Bounds on the spin states of a linear bridge between formally t₂g² and t₂g⁴ ions

The cluster has eight orbitals and 10 electrons, with model parameters in eV:
- ion A: orbitals xz, yz and xy at ε = −1, with xz raised by 0.3; U = 3, J = 0.5
- ligand L: orbitals x and y at ε = 0; no interaction
- ion B: orbitals xz, yz and xy at ε = −7, with xy raised by 0.3; U = 3, J = 0.5
Each atom has Σ εᵢnᵢ + U Σ nᵢ↑nᵢ↓, plus Kanamori's (U − 5J/2)nᵢnⱼ − 2J Sᵢ·Sⱼ + J(c†ᵢ↑c†ᵢ↓cⱼ↓cⱼ↑ + h.c.) for each pair of its orbitals. The hopping −t Σσ (c†ᵢσ cⱼσ + h.c.) has t = 0.9 for A(xz)–L(x), A(yz)–L(y), B(xz)–L(x) and B(yz)–L(y).

E(S) is this finite model's lowest energy with total spin S, measured from −16.7 eV, the rounded minimum without hopping. Which spin is lowest, and how much of the Hilbert space does a proof need?

Bounds are rounded outwards (lower ones down, upper ones up, after a tiny safety margin that can shift even round values). Unless stated otherwise, differences and percentages come from the printed numbers.

Write n(s) for an atom with n electrons and spin s. The atomic multiplets used below are
- A: 1(1/2) at −1; 2(1) at −0.5 and −0.2; 2(0) at 0.5; 3(3/2) at 1.8; 3(1/2) at 3.3
- L: 0 for any filling
- B: 4(1) at −16.2 and −15.9; 5(1/2) at −14.7 and −14.4

Sort the states of spin S into classes by the multiplet on each atom. If a state's parts have lengths xₖ, then ⟨H⟩ ≥ Σ fₖxₖ² − 2Σ τₖₗxₖxₗ, where fₖ is class k's atomic energy and τₖₗ, for l < k, is the norm of the hopping between two classes. So this comparison matrix's lowest eigenvalue bounds E(S) from below. H also conserves the parity of the electron count in each of {A(xz), L(x), B(xz)}, {A(yz), L(y), B(yz)}, A(xy) and B(xy), so each parity sector can have its own matrix, and E(S) is at least the least of their bounds. Numerically a lowest state lies in (even, even, odd, odd) for S = 0 and 1 and (odd, even, odd, even) for S = 2. There the matrix has 65 classes for S = 0, 80 classes for S = 1 and 38 classes for S = 2, of which the table lists the main ones.

class | A L B | f | τ to earlier rows, S = 0 | τ to earlier rows, S = 1 | τ to earlier rows, S = 2 | x² at the bound, S = 0 | true weight
1 | 2(1) 4(0) 4(1) | 0 | – | – | no such state | 0.221 | 0.263
2 | 2(1) 4(0) 4(1) | −0.5 − 15.9 + 16.7 = 0.3 | no such state | no such state | – | – | –
3 | 2(1) 4(0) 4(1) | −0.2 − 16.2 + 16.7 = 0.3 | – | – | no such state | 0.150 | 0.093
4 | 1(1/2) 4(0) 5(1/2) | 1 | – | – | no such state | 0.071 | 0.131
5 | 2(0) 4(0) 4(1) | 1 | no such state | – | no such state | – | –
6 | 2(1) 3(1/2) 5(1/2) | 1.5 | 0.900 to 1, 1.10 to 4 | 0.900 to 1, 1.10 to 4 | no such state | 0.114 | 0.175
7 | 2(1) 3(1/2) 5(1/2) | −0.5 − 14.4 + 16.7 = 1.8 | no such state | no such state | 1.27 to 2 | – | –
8 | 2(1) 3(1/2) 5(1/2) | −0.2 − 14.7 + 16.7 = 1.8 | 0.900 to 3, 1.10 to 4 | 0.900 to 3, 1.10 to 4 | no such state | 0.084 | 0.097
9 | 3(3/2) 3(1/2) 4(1) | 2.3 | 1.04 to 1, 1.04 to 3 | 1.04 to 1, 1.04 to 3 | no such state | 0.118 | 0.085
10 | 3(3/2) 3(1/2) 4(1) | 2.6 | no such state | no such state | 1.04 to 2 | – | –
11 | 3(1/2) 3(1/2) 4(1) | 3.8 | 0.735 to 1, 0.735 to 3 | 0.735 to 1, 0.735 to 3, 1.27 to 5 | no such state | 0.036 | 0.014
12 | 3(3/2) 2(1) 5(1/2) | 3.8 | 1.04 to 6, 1.04 to 8, 1.27 to 9 | 1.04 to 6, 1.04 to 8, 1.27 to 9 | no such state | 0.041 | 0.051
13 | 3(3/2) 2(0) 5(1/2) | 4.1 | no such state | no such state | 0.900 to 7, 1.35 to 10 | – | –
14 | 3(3/2) 2(1) 5(1/2) | 4.1 | no such state | no such state | 0.822 to 7, 0.900 to 10 | – | –
the rest | … | … | … | … | … | 0.165 | 0.091

With their entries unrounded, the whole matrices' lowest eigenvalues are at least −2.082, −2.808 and −1.497. Next, keep all states below a cut in f. Alone they give an upper bound. Keeping their coupling to the rest, whose own block is replaced by floors from its comparison matrix, gives a lower bound. For S = 0 the cuts keep 9, 86, 335, 562 and 903 of 1176 states. The last row is a verified diagonalization, and the others took 24 s in all.

method | E(0) | E(1) | E(2)
classes by charge alone | ≥ −2.618 | ≥ −2.604 | ≥ −1.862
classes by multiplet | ≥ −2.662 | ≥ −3.735 | ≥ −2.212
classes by multiplet and parity | ≥ −2.082 | ≥ −2.986 | ≥ −1.985
cut at 1 eV | [−2.082, 0.001] | [−2.986, 0.001] | [−1.985, 0.001]
cut at 3 eV | [−2.082, −0.976] | [−2.201, −0.928] | [−1.537, −0.737]
cut at 6 eV | [−1.628, −1.445] | [−1.572, −1.391] | [−1.187, −1.098]
cut at 10 eV | [−1.563, −1.533] | [−1.504, −1.476] | [−1.164, −1.152]
cut at 16 eV | [−1.557, −1.554] | [−1.500, −1.497] | [−1.163, −1.161]
all states | [−1.5561, −1.5560] | [−1.4992, −1.4991] | [−1.1623, −1.1622]

For S = 0 the multiplet bound in the sector shown misses the last row's upper end by 0.526 eV, or 34% of |E(0)|, which measures the gain from hopping. Making the true state's couplings between classes all negative accounts for <0.1% of the unrounded slack; that part is interference around loops of classes. Finer classes needn't help: for S = 0, 1 and 2, splitting the charge classes by multiplet lowers the bound. The ground state is a singlet, as the same diagonalization puts the spins not shown at or above 0.58 eV, and the triplet is 56.8 to 57.0 meV higher. Given its upper bound, the rows down to the cut at 10 eV already exclude the other spins shown. Comparing the bounds by multiplet and parity with each other would wrongly favour S = 1. Successive intervals from S = 0 are in the ratio 1 : 5.92, where a Heisenberg coupling gives 1 : 2 and pure double exchange gives equal ones.

With every hopping scaled, the bound by multiplet and parity and a Lanczos vector give these brackets.

factor | E(0) | E(1) | E(2) | width/|E(0)|
0.25 | [−0.0954, −0.0858] | [−0.102, −0.085] | [−0.094, −0.083] | 11%
0.5 | [−0.478, −0.359] | [−0.595, −0.346] | [−0.454, −0.320] | 33%
1.5 | [−4.632, −3.205] | [−6.203, −3.155] | [−4.086, −2.503] | 45%
2 | [−7.585, −5.053] | [−9.658, −5.164] | [−6.449, −4.021] | 50%